Symmetry sectors of spinless fermions on the complete bipartite graph of 3 + 4 sites

The bonds ⟨ij⟩ are 1–4, 1–5, 1–6, 1–7, 2–4, 2–5, 2–6, 2–7, 3–4, 3–5, 3–6, 3–7. N fermions have H = Σ [V nᵢnⱼ − t(cᵢ†cⱼ + cⱼ†cᵢ)]. Enclose the lowest eigenvalue E₀, and find its symmetry, for
  (a) N = 3; t = 1; V = 2
  (b) N = 3; t = 1; V = 1

The distance from E₀ to the levels of any other sector is rounded down.

(a) Label each site by its occupation, and order the creation operators by site. A symmetry relabels them, and reordering gives a sign. Split the 35 states by their signs under the site swap (1 2)(4 5)(6 7), the site swap (1 2)(4 6)(5 7) and the site swap (1 2)(4 7)(5 6). In a sector, the amplitudes of a few configurations fix the rest, and each row below gives Hψ at one of them.

Sector (+ + +), on 1011000, 0001110: [[4, 0], [0, 0]]. Each diagonal entry, less the sizes of the rest of its row, gives the start of a Gershgorin disc: 4, 0. So no level is below 0.

Sector (+ + −), on 1101000, 1011000, 1001100, 1001010: [[4, 0, 2, 2], [0, 4, 1, 1], [2, 2, 4, 0], [2, 2, 0, 4]]. Gershgorin's discs start at 0, 2, 0, 0. So no level is below 0.

Sector (+ − +), on 1101000, 1011000, 1001100, 1001001: [[4, 0, 2, 2], [0, 4, 1, 1], [2, 2, 4, 0], [2, 2, 0, 4]]. Gershgorin's discs start at 0, 2, 0, 0. So no level is below 0.

Sector (+ − −), on 1011000, 1001010, 1001001, 0011010, 0011001, 0001110: [[4, 1, 1, −1, −1, 0], [2, 4, 0, 0, 0, 2], [2, 0, 4, 0, 0, −2], [−4, 0, 0, 4, 0, 2], [−4, 0, 0, 0, 4, −2], [0, 2, −2, 1, −1, 0]]. Its characteristic polynomial is x⁶ − 20x⁵ + 136x⁴ − 304x³ − 304x² + 1664x − 768 = (x − 6)(x − 4)²(x + 2)(x² − 8x + 4). The factor x² − 8x + 4 first vanishes at 4 − 2√3 ≈ 0.54. The lowest root is −2.

Sector (− + +), on 1101000, 1011000, 1001010, 1001001: [[4, 0, 2, 2], [0, 4, 1, 1], [2, 2, 4, 0], [2, 2, 0, 4]]. Gershgorin's discs start at 0, 2, 0, 0. So no level is below 0.

Sector (− + −), on 1011000, 1001100, 1001001, 0011100, 0011001, 0001110: [[4, 1, 1, −1, −1, 0], [2, 4, 0, 0, 0, −2], [2, 0, 4, 0, 0, 2], [−4, 0, 0, 4, 0, −2], [−4, 0, 0, 0, 4, 2], [0, −2, 2, −1, 1, 0]]. Its polynomial is that of (+ − −).

Sector (− − +), on 1011000, 1001100, 1001010, 0011100, 0011010, 0001110: [[4, 1, 1, −1, −1, 0], [2, 4, 0, 0, 0, −2], [2, 0, 4, 0, 0, 2], [−4, 0, 0, 4, 0, −2], [−4, 0, 0, 0, 4, 2], [0, −2, 2, −1, 1, 0]]. Its polynomial is that of (+ − −).

Sector (− − −), on 1110000, 1101000, 1011000: [[0, −4, 8], [−1, 4, 0], [1, 0, 4]]. Its polynomial is x³ − 8x² + 4x + 48 = (x − 6)(x − 4)(x + 2). The lowest root is −2.

So E₀ = −2, in sectors (+ − −), (− + −), (− − +) and (− − −). Every level of the other sectors is at least 2.00 higher. A bound from the fully symmetric sector alone would have been false.

(b) Split the 35 states by their signs under the site swap (1 2)(4 5)(6 7), the site swap (1 2)(4 6)(5 7) and the site swap (1 2)(4 7)(5 6).

Sector (+ + +), on 1011000, 0001110: [[2, 0], [0, 0]]. Gershgorin's discs start at 2, 0. So no level is below 0.

Sector (+ + −), on 1101000, 1011000, 1001100, 1001010: [[2, 0, 2, 2], [0, 2, 1, 1], [2, 2, 2, 0], [2, 2, 0, 2]]. Gershgorin's discs start at −2, 0, −2, −2. So no level is below −2.

Sector (+ − +), on 1101000, 1011000, 1001100, 1001001: [[2, 0, 2, 2], [0, 2, 1, 1], [2, 2, 2, 0], [2, 2, 0, 2]]. Gershgorin's discs start at −2, 0, −2, −2. So no level is below −2.

Sector (+ − −), on 1011000, 1001010, 1001001, 0011010, 0011001, 0001110: [[2, 1, 1, −1, −1, 0], [2, 2, 0, 0, 0, 2], [2, 0, 2, 0, 0, −2], [−4, 0, 0, 2, 0, 2], [−4, 0, 0, 0, 2, −2], [0, 2, −2, 1, −1, 0]]. Its polynomial is x⁶ − 10x⁵ + 16x⁴ + 88x³ − 208x² − 128x + 384 = (x − 2)²(x² − 2x − 12)(x² − 4x − 8). The factor x² − 2x − 12 first vanishes at 1 − √13 ≈ −2.61 and x² − 4x − 8 first vanishes at 2 − 2√3 ≈ −1.46. The lowest root is 1 − √13 ≈ −2.6056.

Sector (− + +), on 1101000, 1011000, 1001010, 1001001: [[2, 0, 2, 2], [0, 2, 1, 1], [2, 2, 2, 0], [2, 2, 0, 2]]. Gershgorin's discs start at −2, 0, −2, −2. So no level is below −2.

Sector (− + −), on 1011000, 1001100, 1001001, 0011100, 0011001, 0001110: [[2, 1, 1, −1, −1, 0], [2, 2, 0, 0, 0, −2], [2, 0, 2, 0, 0, 2], [−4, 0, 0, 2, 0, −2], [−4, 0, 0, 0, 2, 2], [0, −2, 2, −1, 1, 0]]. Its polynomial is that of (+ − −).

Sector (− − +), on 1011000, 1001100, 1001010, 0011100, 0011010, 0001110: [[2, 1, 1, −1, −1, 0], [2, 2, 0, 0, 0, −2], [2, 0, 2, 0, 0, 2], [−4, 0, 0, 2, 0, −2], [−4, 0, 0, 0, 2, 2], [0, −2, 2, −1, 1, 0]]. Its polynomial is that of (+ − −).

Sector (− − −), on 1110000, 1101000, 1011000: [[0, −4, 8], [−1, 2, 0], [1, 0, 2]]. Its polynomial is x³ − 4x² − 8x + 24 = (x − 2)(x² − 2x − 12). The lowest root is 1 − √13 ≈ −2.6056.

So E₀ = 1 − √13 ≈ −2.6056, in sectors (+ − −), (− + −), (− − +) and (− − −). Every level of the other sectors is at least 0.60 higher. A bound from the fully symmetric sector alone would have been false.